The monomer–dimer gas on a three-dimensional net with coordination 6 and 8

The infinite net has sites A and B in each cell (r₁,r₂,r₃). The bonds are A–A(1,0,0), A–B, A–B(0,0,−1), A–B(1,−1,0), A–B(0,−1,−1), B–B(1,0,0), B–B(0,0,1) and their translates, where a bare letter means cell 0. Dimers cover bonds, no two sharing a site, with activity z = 1/4. Bound the pressure p = lim (ln Z)/N per site.

Bounds are rounded outwards (lower ones down, upper ones up). Gaps and percentages come from the printed numbers.

By Heilmann–Lieb the matching polynomial's roots are real, with squares x ≤ 4(8 − 1) = 28. So p is the mean of g(x) = ½ ln(1 + (1/4)x), whose derivatives alternate in sign. By Godsil, ⟨xᵏ⟩ counts closed walks of length 2k on the tree of self-avoiding paths.

From A, the paths of 1, 2, … steps number 6, 38, 236, 1388, 8156, and the closed walks of 2, 4, … steps 6, 6² + 2×5 + 4×7 = 74, 6³ + 2×6×38 + 2×5² + 4×7² + 236 = 1154, then 20178 and 377030.
From B, the paths of 1, 2, … steps number 8, 48, 284, 1684, 9884, and the closed walks of 2, 4, … steps 8, 8² + 4×5 + 4×7 = 112, 8³ + 2×8×48 + 4×5² + 4×7² + 284 = 1860, then 33672 and 642464.
With one ring of 3 bonds per cell, the mean first departs from that on the tree of all non-reversing paths at k = 3: 1510 − 6×1/2 = 1507.

For k = 0, 1, …, the moments mₖ = ⟨xᵏ⟩ begin 1, 7, 93, 1507, 26925, 509747, 10027161, 202673611. The means of (28 − x)xᵏ begin 21, 103, 1097, 15271, 244153, 4245755.

A Gauss, Radau or Lobatto rule replaces the spectrum by a few weighted nodes with the same moments up to order K, fixing none, one or both ends of x's range as nodes. The others are the roots of a polynomial that is orthogonal under the weight which vanishes at those ends. The rule integrates a Hermite interpolant of g, whose remainder has one sign, so rules with a node at 0 give lower bounds and the others upper bounds.
K = 1: Lobatto gives (3/4) g(0) + (1/4) g(28), so p ≥ 0.259.
   Gauss gives g(7), so p ≤ 0.506.
K = 2: Radau gives (44/93) g(0) + (49/93) g(93/7), so p ≥ 0.385.
   Radau gives (441/485) g(103/21) + (44/485) g(28) ≈ 0.3638 + 0.0943, so p ≤ 0.459.
K = 3: Lobatto gives 0.4046 g(0) + 0.5574 g(1097/103) + 0.03797 g(28) ≈ 0 + 0.362 + 0.039, so p ≥ 0.401.
   Gauss, from the roots of 11x² − 214x + 475, gives 0.690133 g(2.55524) + 0.3099 g(16.90) ≈ 0.1705 + 0.2562, so p ≤ 0.427.
K = 4: Radau, from the roots of 475x² − 12081x + 58244, gives 0.3065 g(0) + 0.4922 g(6.464) + 0.20129 g(18.970) ≈ 0 + 0.23666 + 0.17592, so p ≥ 0.4125.
   Radau, from the roots of 3107x² − 51925x + 92376, gives 0.6246 g(2.024) + 0.3588 g(14.69) + 0.01662 g(28) ≈ 0.1279 + 0.2766 + 0.0173, so p ≤ 0.4218.
K = 5: Lobatto, from the roots of 23094x² − 524717x + 2164525, gives 0.2763 g(0) + 0.47132 g(5.4163) + 0.24502 g(17.305) + 0.007399 g(28) ≈ 0 + 0.20176 + 0.20492 + 0.00769, so p ≥ 0.4143.
   Gauss, from the roots of 4463x³ − 140273x² + 1067900x − 1155652, gives 0.50516 g(1.2926) + 0.3547 g(9.897) + 0.14014 g(20.240) ≈ 0.07073 + 0.22087 + 0.12625, so p ≤ 0.4179.

Gaps are relative to the last row's midpoint, p ≈ 0.416.
K | p ≥ | p ≤ | gap/p
6 | 0.4158 | 0.4172 | 0.34%
7 | 0.41609 | 0.41663 | 0.13%
8 | 0.41631 | 0.41654 | 0.055%
9 | 0.416356 | 0.416444 | 0.021%
These rules and 9 exact moments took 1 s. The Mayer series begins 7/8 − 93/64 + 1507/384 − 26925/2048 ≈ −9.801, with growing terms. Over a range of z, K = 8 gives:
z | p ≥ | p ≤
1/16 | 0.162295 | 0.162297
1/8 | 0.268800 | 0.268814
1/4 | 0.41631 | 0.41654
1/2 | 0.6040 | 0.6059
1 | 0.8261 | 0.8343
5/2 | 1.157 | 1.190

The covered share of the sites is ρ = ⟨zx/(1 + zx)⟩. Its derivatives in x alternate too, and the rules without the top node are Padé approximants. These are the first few.
ρ ≤ 7z/(1 + 7z) ≤ 0.6364
ρ ≥ 49z/(7 + 93z) ≥ 0.4049
ρ ≤ (77z + 475z²)/(11 + 214z + 475z²) ≤ 0.5196
ρ ≥ (3325z + 40392z²)/(475 + 12081z + 58244z²) ≥ 0.4702
ρ ≤ (31241z + 566852z² + 1155652z³)/(4463 + 140273z + 1067900z² + 1155652z³) ≤ 0.4930
K = 9 gives 0.48565 ≤ ρ ≤ 0.48633. The Bethe approximation, which ignores rings, gives p ≈ 0.416491, and that lies 0.011% of p above the upper bound.